Order of two Bloch levels at Γ in a simple cubic lattice with space group Pm3̄

A particle in the infinite continuum has H = −∇² + V, with

V = 0.1 C₁ − 0.05 C₂
C₁ = cos x + cos y + cos z
C₂ = cos(2x + z) + cos(2x − z) + cyclic

Lengths are in units of a/2π and energies of (2πħ/a)²/2m, for a cube of side a. Reciprocal vectors G = (h, j, l) have integer entries, and |G|² = h² + j² + l².

At Bloch vector k = (0, 0, 0), sector A is even under (x, y, z) → (−x, y, −z) and (−z, x, y). Sector B is even under (x, −y, z), and odd under (−x, y, z) and (−x, y, −z). Bound their lowest levels, E_A and E_B, and Δ = E_B − E_A. “+ cyclic” adds the two images, under x → y → z → x, of all the terms before it in its sum.

Bounds and percentage ranges are rounded outwards (lower limits down, upper ones up). Percentages and bounds on Δ come from the printed numbers.

Term by term V ≥ −(0.1×3 + 0.05×6) = −0.6, and subdividing the cell proves V ≥ v = −0.251.

Sector A has symmetrized waves of kinetic energy 0, 1, 2, …, of which eight are needed.

function | kinetic energy t | mean square
f₁ = 1 | 0 | 1
f₂ = cos x + cos y + cos z | 1 | 3/2
f₃ = cos(x + y) + cos(x − y) + cyclic | 2 | 3
f₄ = cos 2x + cos 2y + cos 2z | 4 | 3/2
f₅ = cos(2x + z) + cos(2x − z) + cyclic | 5 | 3
f₆ = cos 2x cos y cos z + cyclic | 6 | 3/8
f₇ = cos(2x + 2y) + cos(2x − 2y) + cyclic | 8 | 3
f₈ = cos(3x + z) + cos(3x − z) + cyclic | 10 | 3

C₁f₁ = f₂
C₂f₁ = f₅
Vf₁ = 0.1 f₂ − 0.05 f₅
C₁f₂ = (3/2) f₁ + f₃ + (1/2) f₄
C₂f₂ = (1/2) f₃ + f₄ + 2 f₆ + (1/2) f₇ + (1/2) f₈
Vf₂ = 0.15 f₁ + 0.075 f₃ − 0.1 f₆ − 0.025 f₇ − 0.025 f₈

So f₁ has energy θ = 0, and squared couplings (after normalization) w₂ = 0.1²×(3/2) = 0.015 and w₅ = 0.05²×3 = 0.0075. Orthogonal to f₁ and f₂, H ≥ t + v ≥ 2 − 0.251 = 1.749. So E = −0.0165 is a lower bound if the Schur complement of H − E on f₁ and f₂ is nonnegative. Each other function lowers that by at most the product of its couplings over t + v − E, which leaves [[a, b], [b, c]], with
a = 0.0165 − 0.0075/4.7655 ≥ 0.01492
c = 1.52475 − 0.016875/1.7655 − 0.00375/5.7655 − 0.001875/7.7655 − 0.001875/9.7655 ≥ 1.5141
b = 0.15
As a > 0 and ac ≥ b², E_A ≥ −0.0165. From above, f₁ + u f₂ has energy (0.3 u + 1.5 u²)/(1 + 1.5 u²), and u = −0.099 gives E_A ≤ −0.0147.

Sector B starts at t = 1, 2, 2, …, of which 14 are needed.

function | t | mean square
g₁ = sin x | 1 | 1/2
g₂ = sin x cos y | 2 | 1/4
g₃ = sin x cos z | 2 | 1/4
g₄ = sin x cos y cos z | 3 | 1/8
g₅ = sin 2x | 4 | 1/2
g₆ = sin 2x cos z | 5 | 1/4
g₇ = sin x cos 2z | 5 | 1/4
g₈ = sin x cos y cos 2z | 6 | 1/8
g₉ = sin 2x cos 2y | 8 | 1/4
g₁₀ = sin 3x | 9 | 1/2
g₁₁ = sin 2x cos 2y cos z | 9 | 1/8
g₁₂ = sin 3x cos z | 10 | 1/4
g₁₃ = sin x cos y cos 3z | 11 | 1/8
g₁₄ = sin 3x cos 2z | 13 | 1/4

C₁g₁ = g₂ + g₃ + (1/2) g₅
C₂g₁ = −g₃ + 2 g₈ + g₉ + g₁₂
Vg₁ = 0.1 g₂ + 0.15 g₃ + 0.05 g₅ − 0.1 g₈ − 0.05 g₉ − 0.05 g₁₂
C₁g₃ = (1/2) g₁ + g₄ + (1/2) g₆ + (1/2) g₇
C₂g₃ = −(1/2) g₁ + g₄ − (1/2) g₇ + (1/2) g₁₀ + g₁₁ + g₁₃ + (1/2) g₁₄
Vg₃ = 0.075 g₁ + 0.05 g₄ + 0.05 g₆ + 0.075 g₇ − 0.025 g₁₀ − 0.05 g₁₁ − 0.05 g₁₃ − 0.025 g₁₄

Here θ = 1, and w₂ = 0.1²/2 = 0.005, w₃ = 0.15²/2 = 0.01125, w₅ = 0.05² = 0.0025, w₈ = 0.1²/4 = 0.0025, w₉ = 0.05²/2 = 0.00125 and w₁₂ = 0.05²/2 = 0.00125. Keeping g₁ and g₃, with E = 0.9806 below 2 − 0.251:
a = 0.0194 − 0.005/0.7684 − 0.0025/2.7684 − 0.0025/4.7684 − 0.00125/6.7684 − 0.00125/8.7684 ≥ 0.01113
c = 0.5097 − 0.000625/1.7684 − 0.0040625/3.7684 − 0.00125/7.7684 − 0.000625/9.7684 − 0.0003125/11.7684 ≥ 0.50801
b = 0.075
As a > 0 and ac ≥ b², E_B ≥ 0.9806. From above, g₁ + u g₃ has energy (1 + 0.15 u + u²)/(1 + 0.5 u²), and u = −0.15 gives E_B ≤ 0.9889.

So far 0.9953 ≤ Δ ≤ 1.0054, which already puts A lower. Now let P project on a sector's n functions of least kinetic energy, listed above or not. Ritz's upper bound ignores the rest. Schur's lower bound keeps the couplings to them, but lowers V to −0.251 among them. Aronszajn's lowers W = V + 0.251 ≥ 0 to WP(PWP)⁻¹PW, and also bounds the second level, which Temple's inequality needs.

sector | n | Ritz (upper) | Schur | Aronszajn | Temple | (upper − best lower)/splitting | time
A | 1 | 0.000 | −0.022 | −0.020 | −0.028 | 2.0% | 4 ms
A | 3 | −0.0148 | −0.0165 | −0.0164 | −0.0222 | 0.16% | 5 ms
A | 7 | −0.016325 | −0.016338 | −0.016338 | −0.016414 | 0.0013% | 4 ms
B | 1 | 1.000 | 0.977 | 0.979 | 0.968 | 2.1% | 4 ms
B | 3 | 0.9841 | 0.9821 | 0.9822 | 0.9764 | 0.19% | 4 ms
B | 9 | 0.98312 | 0.98227 | 0.98228 | 0.97822 | 0.084% | 5 ms
B | 22 | 0.9823147 | 0.9823109 | 0.9823109 | 0.9822762 | 0.00038% | 6 ms

Hence 0.9986359 ≤ Δ ≤ 0.9986527, and A is lower. Among all the levels at this k (uncertified), E_A is band 1 and E_B is shared by bands 2 to 4.

First-order perturbation theory gives Δ = 1. Second order gives 0 − 0.015/1 − 0.0075/5 ≈ −0.016500 for A, which is provably too low, by 0.016% to 0.018% of |Δ|. For B it gives 1 − 0.01625/1 − 0.0025/3 − 0.0025/5 − 0.00125/7 − 0.00125/9 ≈ 0.982099, which is provably too low, by 0.021% to 0.022% of |Δ|.

Against E_A ≈ −0.0163372 (from a more precise calculation), at n = 3 the Ritz value, −0.0148621, is 0.0014751 too high and the Schur bound, −0.0164127, is 0.0000755 too low. The omitted part of the state has mean kinetic energy 5.0 and mean potential −0.01 (uncertified), where the bound assumes −0.251. Giving every omitted function the least of their kinetic energies, 3, makes the Schur bound −0.0175416, which multiplies its error by 16. Using the floor −0.6 instead makes the Schur bound −0.0165349, which multiplies its error by 2.6.